Casimir inequalities for the spin-(½, 3/2, 3/2, ½) Heisenberg chain of linked squares

Each cell n ∈ ℤ has spins aₙ, bₙ, cₙ and dₙ of lengths ½, 3/2, 3/2 and ½ (ħ = 1), and

H = Σₙ [aₙ·bₙ + aₙ·cₙ + bₙ·dₙ + cₙ·dₙ + dₙ·aₙ₊₁].

Bound the ground-state energy per cell, e, in exact rationals by adding angular momenta.

Bounds and percentage ranges are rounded outwards (lower ends down, upper ends up), but a fraction's decimal after ≈ is rounded to the nearest. The gap and percentages come from the printed bounds.

Averaged over n, let x = ⟨aₙ·bₙ + aₙ·cₙ + bₙ·dₙ + cₙ·dₙ⟩/4 and y = ⟨dₙ·aₙ₊₁⟩, so that e = 4x + y. A block here is two groups of spins, with one coupling inside each and one between them. The pairs in a group of total length A add up to [A(A + 1) − Σs(s + 1)]/2, and groups of lengths A ≥ B have a scalar product in [−B(A + 1), AB]. A block's lowest level, averaged over its images under the lattice's symmetries, is a linear inequality on the means, and a linear program combines these.

Single bonds give x ≥ −5/4 and y ≥ −3/4, so e ≥ −5 − 3/4 = −23/4 = −5.75.

Blocks of three spins:
- a₁·(b₁ + c₁) ≥ −½×(3 + 1), so x ≥ −1 (the last optimum had −5/4).
- d₁·(c₁ + a₂) ≥ −½×(2 + 1), so x + y ≥ −3/2 (was −2).
Then e = 3x + (x + y) ≥ −3 − 3/2 = −9/2 = −4.5. An optimal point is x = −1, y = −1/2.

Blocks of four spins:
- d₁·(b₁ + c₁ + a₂) ≥ −½×(7/2 + 1), so 2x + y ≥ −9/4 (was −5/2).
Then e = 2x + (2x + y) ≥ −2 − 9/4 = −17/4 = −4.25. An optimal point is x = −1, y = −1/4. Such blocks of five or six gain nothing in x and y alone.

All two-group blocks of up to six among seven consecutive spins (ordered a₁, b₁, c₁, d₁, a₂, …), with 11 unknowns, stay at −17/4.

From above, take products of blocks in which two groups at full length are coupled to their least total spin. The projection theorem gives the moments, and a bond between blocks has their product. Periods of 1 and 2 cells were searched.
- Single spins, repeated every two cells: point a₁, d₁, b₂, c₂ up and b₁, c₁, a₂, d₂ down. Then x = −3/4 and y = −1/4, so e ≤ −13/4 = −3.25.
- Pairs: nothing lower was found.
- Up to five spins, repeated every two cells: couple b₁ + c₁ (spin 3) with a₁ + d₁ (spin 1) to total spin 2, pointing up, so that, for example, ⟨a₁·b₁⟩ = −1, ⟨bᶻ₁⟩ = 4/3 and ⟨aᶻ₁⟩ = −1/3; likewise b₂ + c₂ with a₂ + d₂, pointing down. Then x = −1 and y = −1/9, so e ≤ −37/9 ≈ −4.1111.

Numerically, weighted clusters of 9 spins certify e ≥ −4.199 (0.3 s for the best cluster tried), and a matrix-product state of bond dimension 32 certifies e ≤ −4.172 (2 s). The gap between the rational bounds −17/4 and −37/9 is 0.139, about 3.3% of |e| ≈ 4.172. By the numerical bounds, the rational lower bound's own error is 36 to 57% of that gap.

The matrix-product state has x = −0.9897 and y = −0.2138 (uncertified). Its excess over −17/4, which includes its own error, is the sum of each inequality's slack times its multiplier:

inequality | slack | multiplier | product
x ≥ −1 | 0.0103 | 2 | 0.0206
2x + y ≥ −9/4 | 0.0568 | 1 | 0.0568

These products, from the rounded means, add up to 0.0774.

With coupling J on the y bonds, e = 4x + Jy. The inequalities above give:

J | optimal x, y | e ≥
0 to 2 | −1, −1/4 | −4 − (1/4)J
2 to 4 | −3/4, −3/4 | −3 − (3/4)J